Casimir bounds for Cu₁₆ as a closed ladder of 8 rungs with crossed diagonals

All 16 sites are Cu²⁺ (s = 1/2). H = Σ J Sᵢ·Sⱼ over 40 bonds (model values, cm⁻¹):
J = 100 on 1–9, 2–10, 3–11, 4–12, 5–13, 6–14, 7–15, 8–16
J = 40 on 1–2, 1–8, 2–3, 3–4, 4–5, 5–6, 6–7, 7–8, 9–10, 9–16, 10–11, 11–12, 12–13, 13–14, 14–15, 15–16
J = 10 on 1–10, 1–16, 2–9, 2–11, 3–10, 3–12, 4–11, 4–13, 5–12, 5–14, 6–13, 6–15, 7–14, 7–16, 8–9, 8–15
Bound E₀, the lowest of its 65,536 energies, by splitting H into solvable pieces.

Bounds are rounded outwards (lower ones down, upper ones up). Gaps, the slack and its shares come from the printed numbers.

If H is a sum of pieces, E₀ is at least the sum of their lowest eigenvalues. S(A) sums the spins on the sites A, so S(A)² = Σ s(s+1) + 2Σ Sᵢ·Sⱼ. Two such spins of sizes a and b, coupled to c (written a ⊗ b → c), have S(A)·S(B) = [c(c+1) − a(a+1) − b(b+1)]/2. Images are under the 32 symmetries generated by (2 8)(3 7)(4 6)(10 16)(11 15)(12 14), (1 2 3 4 5 6 7 8)(9 10 11 12 13 14 15 16) and (1 9)(2 10)(3 11)(4 12)(5 13)(6 14)(7 15)(8 16).

Minimizing each bond, E₀ ≥ −16×40×(1/2)×(1/2 + 1) − 8×100×(1/2)×(1/2 + 1) − 16×10×(1/2)×(1/2 + 1) = −1200. That would need S₁·S(2,8,9,10,16) = −5×0.75 = −3.75, below its minimum −1.75.

A star is a site with some of its neighbours. A linear program shares the couplings among stars:
  20 S₁·S(2,9) ≥ −20×(1/2)×(1 + 1) = −20 [32 images]
  5 S₁·S(9,10) ≥ −5×(1/2)×(1 + 1) = −5 [32 images]
Pairs in several pieces get their full J: 2×20 = 40 on 1–2; 4×20 + 4×5 = 100 on 1–9; 2×5 = 10 on 1–10 (and pairs equivalent by symmetry). So E₀ ≥ −32×20 − 32×5 = −800. No weights do better: ⟨Sᵢ·Sⱼ⟩ = −0.25 on 1–2, 1–10; −0.75 on 1–9 (and images) obeys all such inequalities at this energy. But it makes S(1,2,9,10)² = 3 + 2×(−4×0.25 − 2×0.75) = −2, below its minimum 0.

Adding triangles and tetrahedra:
  5 S(1,2,9,10)² ≥ 0 [8 images]
  15 S₁·S(2,9) ≥ −15×(1/2)×(1 + 1) = −15 [32 images]
  20 S₁·S₉ ≥ −20×(1/2)×(1/2 + 1) = −15; likewise S₂·S₁₀, S₃·S₁₁, S₄·S₁₂, S₅·S₁₃, S₆·S₁₄, S₇·S₁₅ and S₈·S₁₆
Pairs in several pieces get their full J: 2×15 + 10 = 40 on 1–2; 20 + 4×15 + 2×10 = 100 on 1–9 (and pairs equivalent by symmetry). Subtract the squares' s(s+1) terms, 160×0.75 = 120. So E₀ ≥ −32×15 − 8×15 − 120 = −720. Bicliques such as S(1,9)·S(2,8,10,16) gain nothing.

Any state's mean energy bounds E₀ from above. A collinear state with 2, 4, 6, 8, 9, 11, 13, 15 down frustrates 16 bonds and gives −8×25 − 16×10 + 16×2.5 = −320. In a coupled state Sᵢ acts as gᵢS(A) (projection theorem), with g = 1 at first. Joining A to B adds the energy K times the product S(A)·S(B), where K = Σ J gᵢgⱼ over the bonds between them:
  S₅ with S₁₃, 1/2 ⊗ 1/2 → 0: product (0 − 0.75 − 0.75)/2 = −0.75, K = 100, energy −75.
  S₈ with S₁₆, 1/2 ⊗ 1/2 → 0: product (0 − 0.75 − 0.75)/2 = −0.75, K = 100, energy −75.
  S₂ with S₁₀, 1/2 ⊗ 1/2 → 0: product (0 − 0.75 − 0.75)/2 = −0.75, K = 100, energy −75.
  S₆ with S₁₄, 1/2 ⊗ 1/2 → 0: product (0 − 0.75 − 0.75)/2 = −0.75, K = 100, energy −75.
  S₁ with S₉, 1/2 ⊗ 1/2 → 0: product (0 − 0.75 − 0.75)/2 = −0.75, K = 100, energy −75.
  S₇ with S₁₅, 1/2 ⊗ 1/2 → 0: product (0 − 0.75 − 0.75)/2 = −0.75, K = 100, energy −75.
  S₄ with S₁₂, 1/2 ⊗ 1/2 → 0: product (0 − 0.75 − 0.75)/2 = −0.75, K = 100, energy −75.
  S₃ with S₁₁, 1/2 ⊗ 1/2 → 0: product (0 − 0.75 − 0.75)/2 = −0.75, K = 100, energy −75.
So E₀ ≤ −8×75 = −600, with S = 0.

method | certified E₀ | relative gap to −634.09
40 bonds | ≥ −1200.00 | 89%
+ 416 stars | ≥ −800.00 | 26%
+ 40 triangles and tetrahedra | ≥ −720.00 | 14%
+ 96 bicliques | ≥ −720.00 | 14%
+ mixtures of S(A)², S(B)², S(A)·S(B) on pairs, ≤ 6 connected sites, stars or bicliques (<0.1 s) | ≥ −720.00 | 14%
SDP, ⟨O†O⟩ ≥ 0 for O linear in the spins (9 moments, <0.1 s) | ≥ −960.01 | 51%
SDP, O quadratic (230 moments, 0.3 s) | ≥ −634.31 | 0.035%
collinear | ≤ −320.00 | 50%
coupled | ≤ −600.00 | 5.4%
matrix-product state (70 multiplets kept, S = 0, 0.6 s) | ≤ −634.09 | 0

Uncertified ⟨Sᵢ·Sⱼ⟩, averaged over images, in the matrix-product state (coupled state in brackets): −0.147 (0.000) on 1–2, −0.699 (−0.750) on 1–9, 0.122 (0.000) on 1–10. The last split's slack, −634.09 + 720 = 85.91, divides among its pieces by how far their means in that state (from unrounded correlations) exceed their minima:
piece | mean | minimum | share with images
15 S₁·S(2,9) | −12.7 | −15 | 86%
20 S₁·S₉ | −14.0 | −15 | 9%
5 S(1,2,9,10)² | 0.52 | 0 | 5%